Counting pairs by their shells: a lower bound on the ground-state energy of Tc¹¹⁺

In Tc¹¹⁺, 32 electrons move around a fixed nucleus of charge Z = 43. In atomic units their nonrelativistic Hamiltonian is H = Σ h_i + Σ 1/r_ij, with h = −½∇² − Z/r and the second sum over the 496 pairs. We bound the ground-state energy E in the continuum, by reducing H to a function of how many electrons are in each hydrogenic shell. Working is shown rounded, but the final bounds have been verified in exact and interval arithmetic. Bounds on E are rounded outwards, and the windows between them come from the printed numbers. Some other working uses unrounded values, so its last digits may not match, and a number printed as zero may only be small.

The shells K, L, M, N, O, … of h have n = 1, 2, 3, 4, 5, …, levels −924.5/n², and room for 2n² electrons. An electron in the continuum has h ≥ 0, so it does no better than one in a high shell. Without any repulsion the lowest occupation is K²L⁸M¹⁸N⁴, with the energy −924.5(2 + 8/4 + 18/9 + 4/16) = −5778. From above, the hydrogenic state 1s² 2s² 2p⁶ 3s² 3p⁶ 3d¹⁰ 4s² 4p² ³P adds a repulsion of 1879. Its orbitals do better with the separate charges 42.5 for 1s, 40.6 for 2s, 38.8 for 2p, 36.7 for 3s, 33.4 for 3p, 27.7 for 3d, 31.2 for 4s and 27.5 for 4p, made orthogonal in order of n, and give E ≤ −4145.

A constant repulsion for each type of pair
Name a pair's type A by its two shells, and let Π_A project on the antisymmetric pair states of that type. Let r_A be the largest eigenvalue of r₁₂ within A, and c_AB the norm of its block between A and B. If a state has parts a and b of those types, then with any positive weights y, 2|a||b| ≤ (y_B/y_A)|a|² + (y_A/y_B)|b|². So on any chosen set of types, the matrix of r₁₂ is at most Σ d_A Π_A, with d_A = r_A + Σ c_AB y_B/y_A summed over the other chosen types. Bazley's inequality says that 1/r₁₂ is at least the inverse of that matrix. So 1/r₁₂ ≥ Σ Π_A/d_A, and pairs of the other types keep no repulsion. Then E is at least the lowest energy of any occupation of the shells. Electrons beyond the shells of those types do best to fill the next shells in order, so we consider only occupations in which they do. Each type that we add raises the d of the others.

We quote r and c for Z = 1, rounded up, so that a pair's repulsion is Z/d. Roughly, r² is the sum of the two shells' mean square radii, and the root mean square radius of an s orbital is n√((5n² + 1)/2), or 1.73 for K, 6.48 for L, 14.4 for M, 25.5 for N and 39.7 for O. If only one occupation mattered, with p_A pairs of type A, the best y_A would be proportional to √p_A/d_A. For each try we optimize the weights against all occupations, to two digits and between 0.000001 and 1.

To choose which types to try at each step, we take the four lowest occupations, less any that lie above the lowest by more than 3% of the window between our two bounds. We rank the types that keep no repulsion in them by their total number of pairs divided by √(n⁴ + n′⁴), a rough measure of r for the shells n and n′. We try adding each of the top three, and the top two together, as far as there are that many. We stop when nothing is left to try, or when every try gains under 0.6% of the window (1.2% if it adds two types).

Start
Take the types that occur in K²L⁸M¹⁸N⁴.
type | r | c to the types above | y
KK | 2.19 | – | 0.37
KL | 6.27 | 0.64 | 0.78
LL | 9.71 | 0.25, 0.88 | 0.5
KM | 13.62 | 0.27, 1.82, 0.41 | 0.57
LM | 16.81 | 0.16, 0.42, 2.49, 0.71 | 1
MM | 23.32 | 0.05, 0.16, 1.26, 0.40, 2.76 | 0.73
KN | 24.07 | 0.17, 0.77, 0.20, 3.78, 0.36, 0.16 | 0.065
LN | 26.99 | 0.10, 0.24, 1.05, 0.44, 3.80, 1.84, 0.73 | 0.13
MN | 33.43 | 0.05, 0.12, 0.78, 0.21, 1.65, 5.37, 0.30, 2.25 | 0.27
NN | 42.95 | 0.02, 0.05, 0.26, 0.11, 0.64, 3.13, 0.25, 1.17, 5.63 | 0.000001
The lowest occupation is K²L⁸M¹⁸N⁴, at −5778 + 43(1/4.93 + 16/9.30 + 28/19.28 + 36/19.03 + 144/21.82 + 153/30.80 + 8/79.01 + 32/79.28 + 72/57.52 + 6/4852492.95) = −4979. Next come K²L⁸M¹⁸N³O at −4977 and K²L⁸M¹⁸N²O² at −4975. In K²L⁸M¹⁸N⁴ the couplings cost most for LM, whose d is 16.81 + (0.16·0.37 + 0.42·0.78 + 2.49·0.5 + 0.71·0.57 + 2.76·0.73 + 0.36·0.065 + 3.80·0.13 + 1.65·0.27 + 0.64·0.000001)/1 = 21.82.

Step 1
In K²L⁸M¹⁸N³O, the pairs that keep no repulsion are 2 KO, 8 LO, 18 MO and 3 NO.

When both of a type's shells are full, each of its pair states is occupied exactly once, so the mean eigenvalue of r₁₂ can replace the largest. That follows from keeping the block of r₁₂ as a matrix and using the convexity of 1/x. The means are 5.55 for KL, 7.72 for LL, 11.62 for KM, 12.74 for LM and 16.51 for MM.

Some couplings are forbidden by the Pauli principle. In K²L⁸M¹⁸N⁴, a pair of type NN can't become MN. A pair's set of types may depend on the other electrons' shells, since those commute with everything that acts on the pair. So we can leave out any type for which they leave no room, and its coupling with it. An outer type then pays nothing for its coupling to a full inner shell, so the weights should fall steeply outwards, until an occupation with an inner hole comes down level with the lowest.
try | r | lowest occupations, within 2 | gain
add KO | 37.54 | K²L⁸M¹⁸N⁴ and K²L⁸M¹⁸N³O | 0
add LO | 40.34 | K²L⁸M¹⁸N⁴ and K²L⁸M¹⁸N³O | 0
add MO | 46.49 | K²L⁸M¹⁸N⁴ and K²L⁸M¹⁸N³O | 0
add LO and MO | 40.34 and 46.49 | K²L⁸M¹⁸N⁴ and K²L⁸M¹⁸N³O | 0
use the means | – | K²L⁸M¹⁷N⁵, K²L⁸M¹⁷N⁴O, K²L⁸M¹⁷N³O² and 3 more | 33
drop the forbidden couplings | – | K²L⁷M¹⁷N⁶, K²L⁸M¹⁷O⁵, K²L⁸M¹⁷NO⁴ and 3 more | 210
So we drop the forbidden couplings. The weights become 1 for KK, 0.0098 for KL, 0.000044 for LL, 0.0042 for KM, 0.000041 for LM, 0.000022 for MM, 0.0004 for KN, 0.0000047 for LN, 0.0000067 for MN and 0.000001 for NN. The lowest occupation is K²L⁷M¹⁷N⁶, at −5560 + 43(1/2.20 + 14/7.09 + 21/12.27 + 34/18.24 + 119/21.68 + 136/30.63 + 12/82.68 + 42/73.43 + 102/63.58 + 15/112.41) = −4769. Next come K²L⁸M¹⁷O⁵ at −4769 and K²L⁸M¹⁷NO⁴ at −4769. In K²L⁷M¹⁷N⁶ the couplings cost most for LM, whose d is 16.81 + (2.49·0.000044 + 2.76·0.000022 + 3.80·0.0000047 + 1.65·0.0000067 + 0.64·0.000001)/0.000041 = 21.68.

Step 2
In K²L⁸M¹⁷O⁵, the pairs that keep no repulsion are 10 KO, 40 LO, 85 MO and 10 OO.
try | r | lowest occupations, within 2 | gain
add KO | 37.54 | K²L⁷M¹⁷N⁶, K²L⁸M¹⁷N²O³, K²L⁸M¹⁷NO⁴ and 4 more | 1
add LO | 40.34 | K²L⁷M¹⁷N⁶, K²L⁸M¹⁷N²O³, KL⁸M¹⁸N⁵ and 5 more | 3
add MO | 46.49 | K²L⁸M¹⁷N⁴O, K²L⁸M¹⁷N³O², K²L⁷M¹⁷N⁶ and 4 more | 5
add LO and MO | 40.34 and 46.49 | K²L⁸M¹⁷N³O², K²L⁷M¹⁷N⁶, K²L⁸M¹⁷N⁴O and 3 more | 5
use the means | – | K²L⁷M¹⁷N⁶, K²L⁸M¹⁷O⁵, K²L⁷M¹⁷N⁵O and 4 more | 11
So we use the means. The weights become 1 for KK, 0.0059 for KL, 0.000027 for LL, 0.003 for KM, 0.000027 for LM, 0.000018 for MM, 0.0004 for KN, 0.000004 for LN, 0.0000062 for MN and 0.000001 for NN. The lowest occupation is K²L⁷M¹⁷N⁶, at −5560 + 43(1/2.19 + 14/7.25 + 21/12.54 + 34/17.71 + 119/22.11 + 136/29.89 + 12/63.81 + 42/63.51 + 102/58.57 + 15/99.82) = −4758. Next come K²L⁸M¹⁷O⁵ at −4758 and K²L⁷M¹⁷N⁵O at −4758. In K²L⁷M¹⁷N⁶ the couplings cost most for LM, whose d is 16.81 + (2.49·0.000027 + 2.76·0.000018 + 3.80·0.000004 + 1.65·0.0000062 + 0.64·0.000001)/0.000027 = 22.11.

Step 3
In K²L⁸M¹⁷O⁵, the pairs that keep no repulsion are 10 KO, 40 LO, 85 MO and 10 OO.
try | r | lowest occupations, within 2 | gain
add KO | 37.54 | K²L⁷M¹⁷N⁶, K²L⁸M¹⁷O⁵, KL⁸M¹⁸N⁵ and 3 more | 1
add LO | 40.34 | K²L⁷M¹⁷N⁶, K²L⁸M¹⁷NO⁴, K²L⁸M¹⁷N²O³ and 6 more | 2
add MO | 46.49 | K²L⁷M¹⁷N⁶, K²L⁸M¹⁷N³O², K²L⁸M¹⁷N²O³ and 8 more | 3
add LO and MO | 40.34 and 46.49 | K²L⁷M¹⁷N⁶, K²L⁸M¹⁷N³O², K²L⁸M¹⁷N²O³ and 7 more | 3
The gain is small, so we stop.

The proof
These are the types that we have chosen.
type | r | c to the types above | y
KK | 2.19 | – | 1
KL | 6.27 | 0.64 | 0.0059
LL | 9.71 | 0.25, 0.88 | 0.000027
KM | 13.62 | 0.27, 1.82, 0.41 | 0.003
LM | 16.81 | 0.16, 0.42, 2.49, 0.71 | 0.000027
MM | 23.32 | 0.05, 0.16, 1.26, 0.40, 2.76 | 0.000018
KN | 24.07 | 0.17, 0.77, 0.20, 3.78, 0.36, 0.16 | 0.0004
LN | 26.99 | 0.10, 0.24, 1.05, 0.44, 3.80, 1.84, 0.73 | 0.000004
MN | 33.43 | 0.05, 0.12, 0.78, 0.21, 1.65, 5.37, 0.30, 2.25 | 0.0000062
NN | 42.95 | 0.02, 0.05, 0.26, 0.11, 0.64, 3.13, 0.25, 1.17, 5.63 | 0.000001
There are finitely many occupations to compare, and K²L⁷M¹⁷N⁶ is the lowest of them all. So −4758 ≤ E ≤ −4145, a window of 613.

Where the repulsion went
The hydrogenic state's repulsion is 1879. Replacing ⟨1/r₁₂⟩ by 1/⟨r₁₂⟩ in each of its pair states leaves 1528. Using one distance for each type leaves 1481. Paying for the couplings leaves 1390. The occupation K²L⁷M¹⁷N⁶ then lies another 370 below K²L⁸M¹⁸N⁴.

A second case, with the same method and notation
In Tc¹⁰⁺, 33 electrons move around a fixed nucleus of charge Z = 43. In atomic units their nonrelativistic Hamiltonian is H = Σ h_i + Σ 1/r_ij, with h = −½∇² − Z/r and the second sum over the 528 pairs. We bound the ground-state energy E in the continuum, by reducing H to a function of how many electrons are in each hydrogenic shell.

The shells K, L, M, N, O, … of h have n = 1, 2, 3, 4, 5, …, levels −924.5/n², and room for 2n² electrons. Without any repulsion the lowest occupation is K²L⁸M¹⁸N⁵, with the energy −924.5(2 + 8/4 + 18/9 + 5/16) = −5836. From above, the hydrogenic state 1s² 2s² 2p⁶ 3s² 3p⁶ 3d¹⁰ 4s² 4p³ ⁴S° adds a repulsion of 1946. Its orbitals do better with the separate charges 42.5 for 1s, 40.6 for 2s, 38.8 for 2p, 36.6 for 3s, 33.4 for 3p, 27.6 for 3d, 31.1 for 4s and 27.4 for 4p, made orthogonal in order of n, and give E ≤ −4152.

We quote r and c for Z = 1, rounded up, so that a pair's repulsion is Z/d. Roughly, r² is the sum of the two shells' mean square radii, and the root mean square radius of an s orbital is n√((5n² + 1)/2), or 1.73 for K, 6.48 for L, 14.4 for M, 25.5 for N and 39.7 for O.

Start
Take the types that occur in K²L⁸M¹⁸N⁵.
type | r | c to the types above | y
KK | 2.19 | – | 0.37
KL | 6.27 | 0.64 | 0.79
LL | 9.71 | 0.25, 0.88 | 0.5
KM | 13.62 | 0.27, 1.82, 0.41 | 0.58
LM | 16.81 | 0.16, 0.42, 2.49, 0.71 | 1
MM | 23.32 | 0.05, 0.16, 1.26, 0.40, 2.76 | 0.73
KN | 24.07 | 0.17, 0.77, 0.20, 3.78, 0.36, 0.16 | 0.086
LN | 26.99 | 0.10, 0.24, 1.05, 0.44, 3.80, 1.84, 0.73 | 0.17
MN | 33.43 | 0.05, 0.12, 0.78, 0.21, 1.65, 5.37, 0.30, 2.25 | 0.31
NN | 42.95 | 0.02, 0.05, 0.26, 0.11, 0.64, 3.13, 0.25, 1.17, 5.63 | 0.011
The lowest occupation is K²L⁸M¹⁸N⁵, at −5836 + 43(1/4.98 + 16/9.33 + 28/19.46 + 36/19.16 + 144/22.07 + 153/31.26 + 10/66.63 + 40/67.71 + 90/54.93 + 10/509.43) = −5017. Next come K²L⁸M¹⁸N⁴O at −5017 and K²L⁸M¹⁸N³O² at −5016. In K²L⁸M¹⁸N⁵ the couplings cost most for LM, whose d is 16.81 + (0.16·0.37 + 0.42·0.79 + 2.49·0.5 + 0.71·0.58 + 2.76·0.73 + 0.36·0.086 + 3.80·0.17 + 1.65·0.31 + 0.64·0.011)/1 = 22.07.

Step 1
In K²L⁸M¹⁸N⁴O, the pairs that keep no repulsion are 2 KO, 8 LO, 18 MO and 4 NO.

When both of a type's shells are full, each of its pair states is occupied exactly once, so the mean eigenvalue of r₁₂ can replace the largest. The means are 5.55 for KL, 7.72 for LL, 11.62 for KM, 12.74 for LM and 16.51 for MM.

Some couplings are forbidden by the Pauli principle. In K²L⁸M¹⁸N⁵, a pair of type NN can't become MN.
try | r | lowest occupations, within 2 | gain
add LO | 40.34 | K²L⁸M¹⁸N⁵, K²L⁸M¹⁸N⁴O, K²L⁸M¹⁸N³O² and 3 more | 0
add MO | 46.49 | K²L⁸M¹⁸N⁵, K²L⁸M¹⁸N⁴O, K²L⁸M¹⁸N³O² and 3 more | 0
add NO | 56.08 | K²L⁸M¹⁸N⁴O, K²L⁸M¹⁸N⁵, K²L⁸M¹⁸N³O² and 3 more | 0
add LO and MO | 40.34 and 46.49 | K²L⁸M¹⁸N⁴O, K²L⁸M¹⁸N⁵, K²L⁸M¹⁸N³O² and 3 more | 0
use the means | – | K²L⁸M¹⁷N⁵O, K²L⁸M¹⁷N⁴O², K²L⁸M¹⁷N⁶ and 4 more | 34
drop the forbidden couplings | – | K²L⁸M¹⁷O⁶, K²L⁷M¹⁷N⁷, K²L⁸M¹⁷NO⁵ and 3 more | 210
So we drop the forbidden couplings. The weights become 1 for KK, 0.006 for KL, 0.000033 for LL, 0.0026 for KM, 0.000029 for LM, 0.000016 for MM, 0.00026 for KN, 0.0000034 for LN, 0.0000049 for MN and 0.000001 for NN. The lowest occupation is K²L⁸M¹⁷O⁶, at −5666 + 43(1/2.19 + 16/7.09 + 28/12.13 + 34/14.00 + 136/19.08 + 136/25.16) = −4807. Next come K²L⁷M¹⁷N⁷ at −4807 and K²L⁸M¹⁷NO⁵ at −4807. In K²L⁸M¹⁷O⁶ the couplings cost most for LM, whose d is 16.81 + (2.76·0.000016 + 3.80·0.0000034 + 1.65·0.0000049 + 0.64·0.000001)/0.000029 = 19.08.

Step 2
In K²L⁸M¹⁷O⁶, the pairs that keep no repulsion are 12 KO, 48 LO, 102 MO and 15 OO.
try | r | lowest occupations, within 2 | gain
add KO | 37.54 | K²L⁷M¹⁷N⁷, K²L⁸M¹⁷NO⁵, K²L⁸M¹⁷O⁶ and 3 more | 2
add LO | 40.34 | K²L⁷M¹⁷N⁷, K²L⁸M¹⁷N³O³, K²L⁸M¹⁷N²O⁴ and 3 more | 6
add MO | 46.49 | K²L⁷M¹⁷N⁷, K²L⁸M¹⁷N⁴O², K²L⁸M¹⁷N³O³ and 5 more | 9
add LO and MO | 40.34 and 46.49 | K²L⁷M¹⁷N⁷, K²L⁸M¹⁷N⁵O, K²L⁸M¹⁷N⁴O² and 2 more | 9
use the means | – | K²L⁸M¹⁷O⁶, K²L⁷M¹⁷N⁶O, K²L⁷M¹⁷N⁵O² and 5 more | 12
So we use the means. The weights become 1 for KK, 0.0053 for KL, 0.000027 for LL, 0.0027 for KM, 0.000027 for LM, 0.000018 for MM, 0.00036 for KN, 0.000004 for LN, 0.0000062 for MN and 0.000001 for NN. The lowest occupation is K²L⁸M¹⁷O⁶, at −5666 + 43(1/2.19 + 16/6.53 + 28/10.55 + 34/14.13 + 136/19.62 + 136/25.34) = −4795. Next come K²L⁷M¹⁷N⁶O at −4795 and K²L⁷M¹⁷N⁵O² at −4795. In K²L⁸M¹⁷O⁶ the couplings cost most for LM, whose d is 16.81 + (2.76·0.000018 + 3.80·0.000004 + 1.65·0.0000062 + 0.64·0.000001)/0.000027 = 19.62.

Step 3
In K²L⁸M¹⁷O⁶, the pairs that keep no repulsion are 12 KO, 48 LO, 102 MO and 15 OO.
try | r | lowest occupations, within 2 | gain
add KO | 37.54 | K²L⁷M¹⁷N⁶O, K²L⁸M¹⁷O⁶, K²L⁷M¹⁷N⁷ and 3 more | 2
add LO | 40.34 | K²L⁷M¹⁷N⁷, K²L⁸M¹⁷NO⁵, K²L⁷M¹⁷N⁶O and 4 more | 4
add MO | 46.49 | K²L⁸M¹⁷N³O³, K²L⁷M¹⁷N⁷, K²L⁸M¹⁷N²O⁴ and 6 more | 6
add LO and MO | 40.34 and 46.49 | K²L⁸M¹⁷N³O³, K²L⁷M¹⁷N⁷, K²L⁸M¹⁷N²O⁴ and 6 more | 6
Going by the gain for each type added, we add MO. Of the chosen types, it couples most to MN (c = 6.73) and NN (c = 4.39). The weights become 1 for KK, 0.0047 for KL, 0.000024 for LL, 0.0026 for KM, 0.000025 for LM, 0.000018 for MM, 0.00055 for KN, 0.0000058 for LN, 0.0000079 for MN, 0.0000013 for NN and 0.000001 for MO. The lowest occupation is K²L⁸M¹⁷N³O³, at −5729 + 43(1/2.19 + 16/6.65 + 28/10.86 + 34/14.42 + 136/20.27 + 136/26.02 + 6/41.94 + 24/47.00 + 51/47.44 + 3/80.54 + 51/144.60) = −4789. Next come K²L⁷M¹⁷N⁷ at −4789 and K²L⁸M¹⁷N²O⁴ at −4789.

Step 4
In K²L⁸M¹⁷N³O³, the pairs that keep no repulsion are 6 KO, 24 LO, 9 NO and 3 OO.
try | r | lowest occupations, within 2 | gain
add KO | 37.54 | K²L⁸M¹⁷N²O⁴, K²L⁷M¹⁷N⁷, K²L⁸M¹⁷N³O³ and 6 more | 0
add LO | 40.34 | K²L⁸M¹⁷N³O³, K²L⁷M¹⁷N⁷, K²L⁸M¹⁷N²O⁴ and 6 more | 0
add NO | 56.08 | K²L⁷M¹⁷N⁷, K²L⁸M¹⁷N²O⁴, K²L⁸M¹⁷NO⁵ and 5 more | 0
add LO and NO | 40.34 and 56.08 | K²L⁸M¹⁷N³O³, K²L⁷M¹⁷N⁷, K²L⁸M¹⁷N²O⁴ and 8 more | 0
The gain is small, so we stop.

The proof
These are the types that we have chosen.
type | r | c to the types above | y
KK | 2.19 | – | 1
KL | 6.27 | 0.64 | 0.0047
LL | 9.71 | 0.25, 0.88 | 0.000024
KM | 13.62 | 0.27, 1.82, 0.41 | 0.0026
LM | 16.81 | 0.16, 0.42, 2.49, 0.71 | 0.000025
MM | 23.32 | 0.05, 0.16, 1.26, 0.40, 2.76 | 0.000018
KN | 24.07 | 0.17, 0.77, 0.20, 3.78, 0.36, 0.16 | 0.00055
LN | 26.99 | 0.10, 0.24, 1.05, 0.44, 3.80, 1.84, 0.73 | 0.0000058
MN | 33.43 | 0.05, 0.12, 0.78, 0.21, 1.65, 5.37, 0.30, 2.25 | 0.0000079
NN | 42.95 | 0.02, 0.05, 0.26, 0.11, 0.64, 3.13, 0.25, 1.17, 5.63 | 0.0000013
MO | 46.49 | 0.03, 0.09, 0.47, 0.14, 0.90, 2.18, 0.19, 1.77, 6.73, 4.39 | 0.000001
There are finitely many occupations to compare, and K²L⁸M¹⁷N³O³ is the lowest of them all. So −4789 ≤ E ≤ −4152, a window of 637.

Where the repulsion went
The hydrogenic state's repulsion is 1946. Replacing ⟨1/r₁₂⟩ by 1/⟨r₁₂⟩ in each of its pair states leaves 1582. Using one distance for each type leaves 1525. Paying for the couplings leaves 1396. The occupation K²L⁸M¹⁷N³O³ then lies another 349 below K²L⁸M¹⁸N⁵.

A third case, with the same method and notation
In Mo⁶⁺, 36 electrons move around a fixed nucleus of charge Z = 42. In atomic units their nonrelativistic Hamiltonian is H = Σ h_i + Σ 1/r_ij, with h = −½∇² − Z/r and the second sum over the 630 pairs. We bound the ground-state energy E in the continuum, by reducing H to a function of how many electrons are in each hydrogenic shell.

The shells K, L, M, N, O, … of h have n = 1, 2, 3, 4, 5, …, levels −882/n², and room for 2n² electrons. Without any repulsion the lowest occupation is K²L⁸M¹⁸N⁸, with the energy −882(2 + 8/4 + 18/9 + 8/16) = −5733. From above, the hydrogenic state 1s² 2s² 2p⁶ 3s² 3p⁶ 3d¹⁰ 4s² 4p⁶ ¹S adds a repulsion of 2106. Its orbitals do better with the separate charges 41.5 for 1s, 39.5 for 2s, 37.6 for 2p, 35.5 for 3s, 32.4 for 3p, 26.5 for 3d, 29.7 for 4s and 25.9 for 4p, made orthogonal in order of n, and give E ≤ −3939.

Start
Take the types that occur in K²L⁸M¹⁸N⁸.
type | r | c to the types above | y
KK | 2.19 | – | 0.37
KL | 6.27 | 0.64 | 0.79
LL | 9.71 | 0.25, 0.88 | 0.5
KM | 13.62 | 0.27, 1.82, 0.41 | 0.57
LM | 16.81 | 0.16, 0.42, 2.49, 0.71 | 1
MM | 23.32 | 0.05, 0.16, 1.26, 0.40, 2.76 | 0.73
KN | 24.07 | 0.17, 0.77, 0.20, 3.78, 0.36, 0.16 | 0.081
LN | 26.99 | 0.10, 0.24, 1.05, 0.44, 3.80, 1.84, 0.73 | 0.16
MN | 33.43 | 0.05, 0.12, 0.78, 0.21, 1.65, 5.37, 0.30, 2.25 | 0.3
NN | 42.95 | 0.02, 0.05, 0.26, 0.11, 0.64, 3.13, 0.25, 1.17, 5.63 | 0.0062
The occupation K²L⁸M¹⁸N⁸ now has the energy −5733 + 42(1/4.96 + 16/9.29 + 28/19.41 + 36/19.21 + 144/22.00 + 153/31.13 + 16/68.65 + 64/70.03 + 144/55.47 + 28/859.23) = −4873. The lowest occupation is K²L⁸M¹⁸N⁴O⁴, at −5654 + 42(1/4.96 + 16/9.29 + 28/19.41 + 36/19.21 + 144/22.00 + 153/31.13 + 8/68.65 + 32/70.03 + 72/55.47 + 6/859.23) = −4873. Next come K²L⁸M¹⁸N⁵O³ at −4873 and K²L⁸M¹⁸N³O⁵ at −4873. In K²L⁸M¹⁸N⁴O⁴ the couplings cost most for LM, whose d is 16.81 + (0.16·0.37 + 0.42·0.79 + 2.49·0.5 + 0.71·0.57 + 2.76·0.73 + 0.36·0.081 + 3.80·0.16 + 1.65·0.3 + 0.64·0.0062)/1 = 22.00.

Step 1
In K²L⁸M¹⁸N⁴O⁴, the pairs that keep no repulsion are 8 KO, 32 LO, 72 MO, 16 NO and 6 OO.

When both of a type's shells are full, each of its pair states is occupied exactly once, so the mean eigenvalue of r₁₂ can replace the largest. The means are 5.55 for KL, 7.72 for LL, 11.62 for KM, 12.74 for LM and 16.51 for MM.

Some couplings are forbidden by the Pauli principle. In K²L⁸M¹⁸N⁸, a pair of type NN can't become MN.
try | r | lowest occupations, within 2 | gain
add LO | 40.34 | K²L⁸M¹⁸N⁷O, K²L⁸M¹⁸N⁶O², K²L⁸M¹⁸N⁸ and 3 more | 4
add MO | 46.49 | K²L⁸M¹⁸N⁷O, K²L⁸M¹⁸N⁶O², K²L⁸M¹⁸N⁸ and 3 more | 7
add NO | 56.08 | K²L⁸M¹⁸N⁶O², K²L⁸M¹⁸N⁵O³, K²L⁸M¹⁸N⁷O and 6 more | 1
add LO and MO | 40.34 and 46.49 | K²L⁸M¹⁸N⁷O, K²L⁸M¹⁸N⁶O², K²L⁸M¹⁸N⁸ and 3 more | 7
use the means | – | K²L⁸M¹⁷N⁵O⁴, K²L⁸M¹⁷N⁴O⁵, K²L⁸M¹⁷N⁶O³ and 7 more | 31
drop the forbidden couplings | – | K²L⁷M¹⁷N⁸O², KL⁸M¹⁸N⁹, K²L⁷M¹⁷N⁷O³ and 7 more | 200
So we drop the forbidden couplings. The weights become 0.99 for KK, 0.004 for KL, 0.000031 for LL, 0.0017 for KM, 0.000027 for LM, 0.000015 for MM, 0.00018 for KN, 0.0000033 for LN, 0.0000046 for MN and 0.000001 for NN. The lowest occupation is K²L⁷M¹⁷N⁸O², at −5485 + 42(1/2.19 + 14/7.09 + 21/12.11 + 34/18.32 + 119/21.97 + 136/30.55 + 16/76.96 + 56/71.44 + 136/63.46 + 28/89.99) = −4673. Next come KL⁸M¹⁸N⁹ at −4673 and K²L⁷M¹⁷N⁷O³ at −4673. In K²L⁷M¹⁷N⁸O² the couplings cost most for MN, whose d is 33.43 + (1.65·0.000027 + 5.37·0.000015 + 2.25·0.0000033 + 5.63·0.000001)/0.0000046 = 63.46.

Step 2
In K²L⁷M¹⁷N⁸O², the pairs that keep no repulsion are 4 KO, 14 LO, 34 MO, 16 NO and 1 OO.
try | r | lowest occupations, within 2 | gain
add LO | 40.34 | K²L⁸M¹⁷N³O⁶, K²L⁷M¹⁷N⁹O, K²L⁸M¹⁷N²O⁷ and 8 more | 18
add MO | 46.49 | K²L⁸M¹⁷N⁵O⁴, K²L⁷M¹⁷N¹⁰, K²L⁸M¹⁷N⁴O⁵ and 6 more | 25
add NO | 56.08 | K²L⁸M¹⁷O⁹, K²L⁷M¹⁷N⁹O, K²L⁷M¹⁷N¹⁰ and 4 more | 1
add LO and MO | 40.34 and 46.49 | K²L⁷M¹⁷N¹⁰, K²L⁸M¹⁷N⁵O⁴, K²L⁸M¹⁷N⁶O³ and 6 more | 27
use the means | – | K²L⁷M¹⁷N⁶O⁴, K²L⁸M¹⁷O⁹, K²L⁷M¹⁷N⁵O⁵ and 10 more | 11
Going by the gain for each type added, we add MO. Of the chosen types, it couples most to MN (c = 6.73) and NN (c = 4.39). The weights become 1 for KK, 0.0017 for KL, 0.000015 for LL, 0.00079 for KM, 0.000013 for LM, 0.0000079 for MM, 0.00021 for KN, 0.0000038 for LN, 0.0000041 for MN, 0.000001 for NN and 0.0000011 for MO. The lowest occupation is K²L⁸M¹⁷N⁵O⁴, at −5611 + 42(1/2.19 + 16/7.22 + 28/12.40 + 34/14.63 + 136/20.24 + 136/26.81 + 10/38.30 + 40/43.24 + 85/46.96 + 10/70.86 + 68/91.22) = −4648. Next come K²L⁷M¹⁷N¹⁰ at −4648 and K²L⁸M¹⁷N⁴O⁵ at −4648.

Step 3
In K²L⁸M¹⁷N⁵O⁴, the pairs that keep no repulsion are 8 KO, 32 LO, 20 NO and 6 OO.
try | r | lowest occupations, within 2 | gain
add KO | 37.54 | K²L⁷M¹⁷N¹⁰, K²L⁸M¹⁷N⁴O⁵, K²L⁸M¹⁷N⁵O⁴ and 7 more | 1
add LO | 40.34 | K²L⁷M¹⁷N¹⁰, K²L⁸M¹⁷N⁵O⁴, K²L⁸M¹⁷N⁶O³ and 6 more | 2
add NO | 56.08 | K²L⁸M¹⁷N³O⁶, K²L⁸M¹⁷N⁴O⁵, K²L⁷M¹⁷N¹⁰ and 7 more | 0
add LO and NO | 40.34 and 56.08 | K²L⁷M¹⁷N¹⁰, K²L⁸M¹⁷N⁶O³, K²L⁸M¹⁷N⁵O⁴ and 14 more | 2
use the means | – | K²L⁷M¹⁷N⁹O, K²L⁸M¹⁷N⁴O⁵, K²L⁸M¹⁷N³O⁶ and 6 more | 8
So we use the means. The weights become 1 for KK, 0.0014 for KL, 0.00001 for LL, 0.00079 for KM, 0.000012 for LM, 0.000008 for MM, 0.00023 for KN, 0.0000033 for LN, 0.0000044 for MN, 0.000001 for NN and 0.000001 for MO. The lowest occupation is K²L⁷M¹⁷N⁹O, at −5505 + 42(1/2.19 + 14/7.43 + 21/13.46 + 34/17.96 + 119/22.50 + 136/31.84 + 18/41.78 + 63/47.88 + 153/52.19 + 36/83.65 + 17/114.57) = −4639. Next come K²L⁸M¹⁷N⁴O⁵ at −4639 and K²L⁸M¹⁷N³O⁶ at −4639. In K²L⁷M¹⁷N⁹O the couplings cost most for LM, whose d is 16.81 + (2.49·0.00001 + 2.76·0.000008 + 3.80·0.0000033 + 1.65·0.0000044 + 0.64·0.000001 + 0.90·0.000001)/0.000012 = 22.50.

Step 4
In K²L⁷M¹⁷N⁹O, the pairs that keep no repulsion are 2 KO, 7 LO and 9 NO.
try | r | lowest occupations, within 2 | gain
add KO | 37.54 | K²L⁷M¹⁷N⁹O, K²L⁸M¹⁷N⁴O⁵, K²L⁷M¹⁷N⁸O² and 7 more | 1
add LO | 40.34 | K²L⁷M¹⁷N⁹O, K²L⁸M¹⁷N⁵O⁴, K²L⁸M¹⁷N⁴O⁵ and 13 more | 2
add NO | 56.08 | K²L⁷M¹⁷N⁹O, K²L⁸M¹⁷N²O⁷, K²L⁷M¹⁷N¹⁰ and 8 more | 0
add LO and NO | 40.34 and 56.08 | K²L⁷M¹⁷N⁹O, K²L⁷M¹⁷N¹⁰, K²L⁸M¹⁷N³O⁶ and 11 more | 2
The gain is small, so we stop.

The proof
These are the types that we have chosen.
type | r | c to the types above | y
KK | 2.19 | – | 1
KL | 6.27 | 0.64 | 0.0014
LL | 9.71 | 0.25, 0.88 | 0.00001
KM | 13.62 | 0.27, 1.82, 0.41 | 0.00079
LM | 16.81 | 0.16, 0.42, 2.49, 0.71 | 0.000012
MM | 23.32 | 0.05, 0.16, 1.26, 0.40, 2.76 | 0.000008
KN | 24.07 | 0.17, 0.77, 0.20, 3.78, 0.36, 0.16 | 0.00023
LN | 26.99 | 0.10, 0.24, 1.05, 0.44, 3.80, 1.84, 0.73 | 0.0000033
MN | 33.43 | 0.05, 0.12, 0.78, 0.21, 1.65, 5.37, 0.30, 2.25 | 0.0000044
NN | 42.95 | 0.02, 0.05, 0.26, 0.11, 0.64, 3.13, 0.25, 1.17, 5.63 | 0.000001
MO | 46.49 | 0.03, 0.09, 0.47, 0.14, 0.90, 2.18, 0.19, 1.77, 6.73, 4.39 | 0.000001
There are finitely many occupations to compare, and K²L⁷M¹⁷N⁹O is the lowest of them all. So −4640 ≤ E ≤ −3939, a window of 701.

Where the repulsion went
The hydrogenic state's repulsion is 2106. Replacing ⟨1/r₁₂⟩ by 1/⟨r₁₂⟩ in each of its pair states leaves 1709. Using one distance for each type leaves 1622. Paying for the couplings leaves 1458. The occupation K²L⁷M¹⁷N⁹O then lies another 364 below K²L⁸M¹⁸N⁸.